Slowest relaxation of a stirred mixture of 3 species

N particles react by
2A ⇌ A + B, k = 6 forward, 4 back
2A ⇌ A + C, k = 1 forward, 1 back
A + B ⇌ B + C, k = 2 forward, 2 back
A + B ⇌ 2C, k = 2 forward, 3 back
A + C ⇌ B + C, k = 6 forward, 4 back
B + C ⇌ 2C, k = 2 forward, 3 back
at rates k·nn′/N, or k·n(n − 1)/N for like reactants. Bound the master equation's least nonzero decay rate Δ, over all compositions, as N → ∞.

All bounds are rounded outwards (lower ones down, upper ones up). The percentage width comes from the printed bounds.

Write dp/dt = −Hp/N. Detailed balance holds at A:B:C = 2:3:2, so H is similar to a sum of positive terms hᵢⱼ, one for each pair of particles. Two particles: H = [[14,−4,−1,0,0], [−12,8,0,−2,−6], [−2,0,7,−4,0], [0,−2,−6,8,−6], [0,−2,0,−2,12]] on AA,AB,AC,BC,CC; and H = 0 on any other pair. So a pair term has norm at most 19.252.

Upper bounds. The fractions obey a′ = −7a² − 5ac + 6bc + 3c², b′ = 6a² − 6ab + 6ac − 6bc + 6c², c′ = a² + 6ab − ac − 9c². Near an equilibrium, linear observables are eigenfunctions up to an error of order 1/√N, so each nonzero eigenvalue x of the linearized dynamics is at least Δ. Among the species present, its matrix is minus the Jacobian. For absent species it is instead minus the rate matrix of one such particle in that background, which counts as lost when a reaction leaves two of them. For example, by composition A:B:C,
0:1:0 has [[8,0,−2], [0,0,0], [−2,0,8]], x(x − 6)(x − 10) = 0, so Δ ≤ 6.
2:3:2 has [[38,−12,−20], [−18,24,−18], [−20,−12,38]]/7, x(x − 6)(7x − 58) = 0, so Δ ≤ 6.

Lower bounds. H² sums products of pair terms that coincide (≥ 0), share one particle (T) or are disjoint (R ≥ 0). If T + tR ≥ κH for n particles and some fixed t, averaging over the n-subsets of N particles gives T + tR(n − 3)/(N − 3) ≥ κH(N − 2)/(n − 2). For large N the left side is at most H², so Δ ≥ κ/(n − 2). For n = 3, κ is the least generalized eigenvalue away from the zero mode. On the class of connected states on which H acts:
AAA,AAB,AAC,ABB,ABC,ACC,BBC,BCC,CCC: H = [[42,−8,−2,0,0,0,0,0,0], [−36,30,0,−8,−3,−6,0,0,0], [−6,0,28,0,−8,−2,0,0,0], [0,−12,0,16,0,0,−4,−6,0], [0,−6,−24,0,23,−6,−8,−4,−18], [0,−4,−2,0,−2,26,0,−8,0], [0,0,0,−4,−6,0,16,−6,0], [0,0,0,−4,−2,−12,−4,28,−18], [0,0,0,0,−2,0,0,−4,36]], T = [[1326,−400,−98,64,28,28,0,0,0], [−1800,824,108,−192,−106,−210,32,84,54], [−294,72,596,0,−256,−42,64,24,72], [432,−288,0,136,48,144,−64,−132,108], [252,−212,−768,64,536,−102,−176,−20,−666], [84,−140,−42,64,−34,494,48,−304,108], [0,48,144,−64,−132,108,136,−108,216], [0,84,36,−88,−10,−456,−72,632,−792], [0,12,24,16,−74,36,32,−176,900]], κ = 0.5080
So Δ ≥ 0.508.

Lower bounds on Δ as n grows. Knabe's version uses only the n-particle gap ε and the pair term's norm, and the other columns are κ/(n − 2):
n | largest matrix | gap ε of H ≥ | Knabe (ε − 19.252)/(n − 2) | t = 0 | t = 1 | t = 100 | seconds
3 | 9 | 11.4 | none | 0.508 | 0.508 | 0.508 | 0.02
4 | 14 | 16.68 | none | 0.684 | 1.02 | 2.33 | 0.02
5 | 20 | 19.54 | 0.096 | 0.797 | 1.39 | 3.29 | 0.03
7 | 35 | 25.7 | 1.2896 | 0.931 | 2.00 | 4.63 | 0.03
10 | 65 | 38.03 | 2.34 | 1.03 | 2.77 | 5.56 | 0.04
15 | 135 | 66 | 3.596 | 1.10 | 3.85 | 5.931 | 0.1
25 | 350 | 131.6 | 4.88 | 1.16 | 5.03 | 5.989 | 0.6

So 5.989 ≤ Δ ≤ 6, a width of 0.18% of the upper bound. A worst state (uncertified) at n = 25, t = 100 has mean composition 15:70:15%, against 29:43:29% (100% in all before rounding) for the nearest tied best equilibrium above.